Density-matrix bounds for cyanic acid (HOCN) as the O–H bond stretches, (8e, 7o)

The model geometry is planar Cs, with these bond lengths in Å: C–O 1.29; C–N 1.16; O–H 0.96. Angles: O–C–N 180°, H–O–C 112°. From there O–H is set to r = 0.8, 0.96, 1.2, 1.4, 1.6, 1.9 and 2.4 Å, the pieces moving rigidly. At each point H is the Coulomb Hamiltonian of 8 electrons in the 7 natural orbitals of a ¹A′ CASSCF/cc-pVDZ solution, with 7 inner orbitals (6 a′, 1 a″) kept full. This finite model is defined by its integrals in double precision, and its lower bounds say nothing about the continuum.

Orbitals at 0.96 Å (Cs labels; main atomic weights):
1 (a′): on N; N 2s 54%, N 2p 42%
2 (a′): σ(O–H); O 2p 61%, H 1s 27%
3 (a″): π(C–N); N 2p 58%, C 2p 39%
4 (a′): in-plane π(C–N); N 2p 53%, C 2p 43%
5 (a′): in-plane π*(C–N); C 2p 50%, N 2p 46%
6 (a″): π*(C–N); C 2p 52%, N 2p 42%
7 (a′): σ*(O–H); H 1s 61%, O 2p 21%

E(r) is H's lowest singlet eigenvalue, in millihartree (mEh) from −167.738 hartree. The correlation energy will mean its depth below the restricted Hartree–Fock solution of H that is reached from Φ, the closed-shell determinant of these orbitals with most weight in that state. How do the lower bounds hold up along this path, and do MP2 or coupled cluster fall below them?

Energy bounds are rounded outwards (lower ones down, upper ones up), and MP2, CCSD and CCSD(T) energies towards E. The bounds' gaps, and the percentages that follow, come from the printed numbers.

⟨H⟩ is linear in the one- and two-electron density matrices (the moments), so its minimum under conditions that every state obeys is a lower bound, here certified in interval arithmetic. The minimizing moments are called the optimum. With annihilators a, occupations n = a†a and their total N, ⟨B†B⟩ ≥ 0 for any linear combination B of monomials aa (D), a†a† (Q) or a†a (G). For aaa (T1) or a†aa (T2), the three-electron terms cancel in ⟨B†B + BB†⟩ ≥ 0. The moments are spin-invariant, and obey the sum rules ⟨X(N − 8)⟩ = ⟨XS_z⟩ = 0 for X = 1 or a†a.

Full CI gives the trial state Ψ (¹A′), which is numerically exact, so the gaps below are the lower bounds' own slack.
r | natural occupations | weight of Φ | correlation energy | E ≤
0.8 Å | 1.99 1.99 1.94 1.94 0.06 0.06 0.01 | 0.94 | 99.5 | −64.607
0.96 Å | 1.99 1.98 1.94 1.94 0.06 0.06 0.02 | 0.93 | 104 | −104.622
1.2 Å | 1.99 1.96 1.95 1.94 0.06 0.06 0.04 | 0.92 | 115 | −74.919
1.4 Å | 1.99 1.95 1.95 1.90 0.09 0.06 0.06 | 0.90 | 128 | −35.678
1.6 Å | 1.99 1.94 1.94 1.82 0.18 0.06 0.06 | 0.86 | 145 | −3.651
1.9 Å | 1.99 1.94 1.94 1.61 0.39 0.07 0.06 | 0.75 | 179 | 24.073
2.4 Å | 1.99 1.94 1.93 1.29 0.71 0.07 0.06 | 0.60 | 235 | 37.987

Lower bounds, with each gap as a share of the correlation energy:
r | DQ | DQG | DQG+T1 | DQG+T1+T2
0.8 Å | −303 (240%) | −67.98 (3.4%) | −66.85 (2.3%) | −65.328 (0.72%)
0.96 Å | −353 (239%) | −108.34 (3.6%) | −106.95 (2.2%) | −105.343 (0.69%)
1.2 Å | −390 (274%) | −79.86 (4.3%) | −77.54 (2.3%) | −75.652 (0.64%)
1.4 Å | −454 (327%) | −42.73 (5.5%) | −38.81 (2.4%) | −36.443 (0.60%)
1.6 Å | −497 (340%) | −13.27 (6.6%) | −7.50 (2.7%) | −4.469 (0.56%)
1.9 Å | −512 (299%) | 11.37 (7.1%) | 19.33 (2.6%) | 23.151 (0.52%)
2.4 Å | −504 (231%) | 24.30 (5.8%) | 32.56 (2.3%) | 36.988 (0.43%)
mean seconds | 0.04 | 0.09 | 0.2 | 1.3

Next is the DQG optimum, uncertified. An eigenvalue is the least value of a condition's mean square over B with coefficients of norm 1 (– if above −10⁻⁵).
r | DQG gap | largest difference from Ψ's occupations | T1 eigenvalue | T2 eigenvalue | gap closed by T1
0.8 Å | 3.373 | 0.0061 | −0.0056 | −0.0072 | 34%
0.96 Å | 3.718 | 0.0064 | −0.0070 | −0.012 | 37%
1.2 Å | 4.941 | 0.0089 | −0.0074 | −0.016 | 47%
1.4 Å | 7.052 | 0.014 | −0.0097 | −0.018 | 56%
1.6 Å | 9.619 | 0.022 | −0.012 | −0.018 | 60%
1.9 Å | 12.703 | 0.026 | −0.013 | −0.020 | 63%
2.4 Å | 13.687 | 0.022 | −0.015 | −0.022 | 60%

At 0.96 Å, Ψ has the leading weights |2222000⟩ 0.933, |2211110⟩ 0.022, |2220200⟩ 0.016 (digits are occupations of that point's natural orbitals, in order). The DQG optimum violates T1, for example on orbitals 3 [π(C–N)], 6 [π*(C–N)] and 7 [σ*(O–H)]. Take B₁ = a₇↑a₆↓a₆↑ and B₂ = a₇↑a₃↓a₃↑ (braces are anticommutators).
rounded mean of | Ψ | DQG
{B₁†, B₁} = n₆↑n₆↓n₇↑ + (1−n₆↑)(1−n₆↓)(1−n₇↑) = 1 − n₆↑ − n₆↓ − n₇↑ + n₆↑n₆↓ + n₆↑n₇↑ + n₆↓n₇↑ | 0.9512 | 0.9628
{B₂†, B₂} = n₃↑n₃↓n₇↑ + (1−n₃↑)(1−n₃↓)(1−n₇↑) | 0.0249 | 0.0137
{B₁†, B₂} = [n₇↑ + (1−n₇↑)]a†₆↑a†₆↓a₃↓a₃↑ = a†₆↑a†₆↓a₃↓a₃↑ | −0.1229 | −0.1295
In the last column the cross term's size exceeds the Cauchy–Schwarz limit √(0.9628×0.0137) = 0.1148. For B = B₁ + 6B₂, ⟨B†B + BB†⟩ = 0.9628 + 36×0.0137 − 12×0.1295 = −0.0980, against 0.3728 in Ψ. Alone, this 2×2 block gains next to nothing.

That optimum also violates T2, for example on orbitals 2 [σ(O–H)], 3 [π(C–N)] and 6 [π*(C–N)]. Take B₁ = a†₂↓a₆↓a₆↑ and B₂ = a†₂↓a₃↓a₃↑.
rounded mean of | Ψ | DQG
{B₁†, B₁} = (1−n₂↓)n₆↑n₆↓ + n₂↓(1−n₆↑)(1−n₆↓) = n₂↓ − n₂↓n₆↑ − n₂↓n₆↓ + n₆↑n₆↓ | 0.951 | 0.964
{B₂†, B₂} = (1−n₂↓)n₃↑n₃↓ + n₂↓(1−n₃↑)(1−n₃↓) | 0.025 | 0.013
{B₁†, B₂} = [(1−n₂↓) + n₂↓]a†₆↑a†₆↓a₃↓a₃↑ = a†₆↑a†₆↓a₃↓a₃↑ | −0.123 | −0.130
In the last column the cross term's size exceeds the Cauchy–Schwarz limit √(0.964×0.013) = 0.112. For B = B₁ + 6B₂, ⟨B†B + BB†⟩ = 0.964 + 36×0.013 − 12×0.130 = −0.128, against 0.375 in Ψ. Alone, this 2×2 block gains next to nothing.

At 2.4 Å, where the DQG gap is largest in mEh, Ψ has the leading weights |2222000⟩ 0.598, |2220200⟩ 0.322, |2211110⟩ 0.026. The DQG optimum violates T1, for example on orbitals 1 [on N], 2 [π(C–N)] and 7 [π*(C–N)]. For B = a₇↑a₂↑a₁↓, {B†, B} = n₁↓n₂↑n₇↑ + (1−n₁↓)(1−n₂↑)(1−n₇↑) = 1 − n₁↓ − n₂↑ − n₇↑ + n₁↓n₂↑ + n₁↓n₇↑ + n₂↑n₇↑ has the mean 0.001 in Ψ, but −0.004 in that optimum. Alone, this inequality gives E ≥ 25.05, closing 5.5% of the gap.

That optimum also violates T2, for example on orbitals 2 [π(C–N)], 5 [σ*(O–H)] and 7 [π*(C–N)]. For B = a†₅↓a₇↑a₂↑, {B†, B} = n₂↑(1−n₅↓)n₇↑ + (1−n₂↑)n₅↓(1−n₇↑) = n₅↓ − n₂↑n₅↓ + n₂↑n₇↑ − n₅↓n₇↑ has the mean 0.002 in Ψ, but −0.006 in that optimum. Alone, this inequality gives E ≥ 24.37, closing 0.5% of the gap.

MP2, CCSD (iterated from the CISD amplitudes) and CCSD(T) are floating-point values for the same H, on the restricted Hartree–Fock solution that Φ relaxes to. A value below a lower bound is marked with the first rung that shows it. Unmarked values lie above E.
r | HOMO–LUMO gap (hartree) | MP2 | CCSD | CCSD(T)
0.8 Å | 0.82 | −47.8 | −63.41 | −63.78
0.96 Å | 0.81 | −85.7 | −103.39 | −103.79
1.2 Å | 0.76 | −51.0 | −73.55 | −74.05
1.4 Å | 0.60 | −4.9 | −34.03 | −34.76
1.6 Å | 0.47 | 37.4 | −1.6 | −2.77
1.9 Å | 0.35 | 85.8 | 26.9 | 24.241
2.4 Å | 0.24 | 126.5 | 41.7 | 34.8 < DQG+T1+T2
CCSD(T) is below this H's exact energy at 2.4 Å, by at least 36.988 − 34.8 = 2.188 mEh (0.93% of the correlation energy).

One point's lower bound and another's upper bound enclose E(2.4 Å) − E(0.96 Å), which the trial energies put at 142.609.
conditions | at least | at most | width over that
DQG | 24.30 − (−104.622) = 128.922 | 37.987 − (−108.34) = 146.327 | 12%
DQG+T1 | 32.56 − (−104.622) = 137.182 | 37.987 − (−106.95) = 144.937 | 5.4%
DQG+T1+T2 | 36.988 − (−104.622) = 141.61 | 37.987 − (−105.343) = 143.33 | 1.2%
DQG proves that 0.96 Å is the lowest of these points in this orbital space, whereas DQ cannot rule out 0.8 Å, 1.2 Å, 1.4 Å, 1.6 Å, 1.9 Å or 2.4 Å.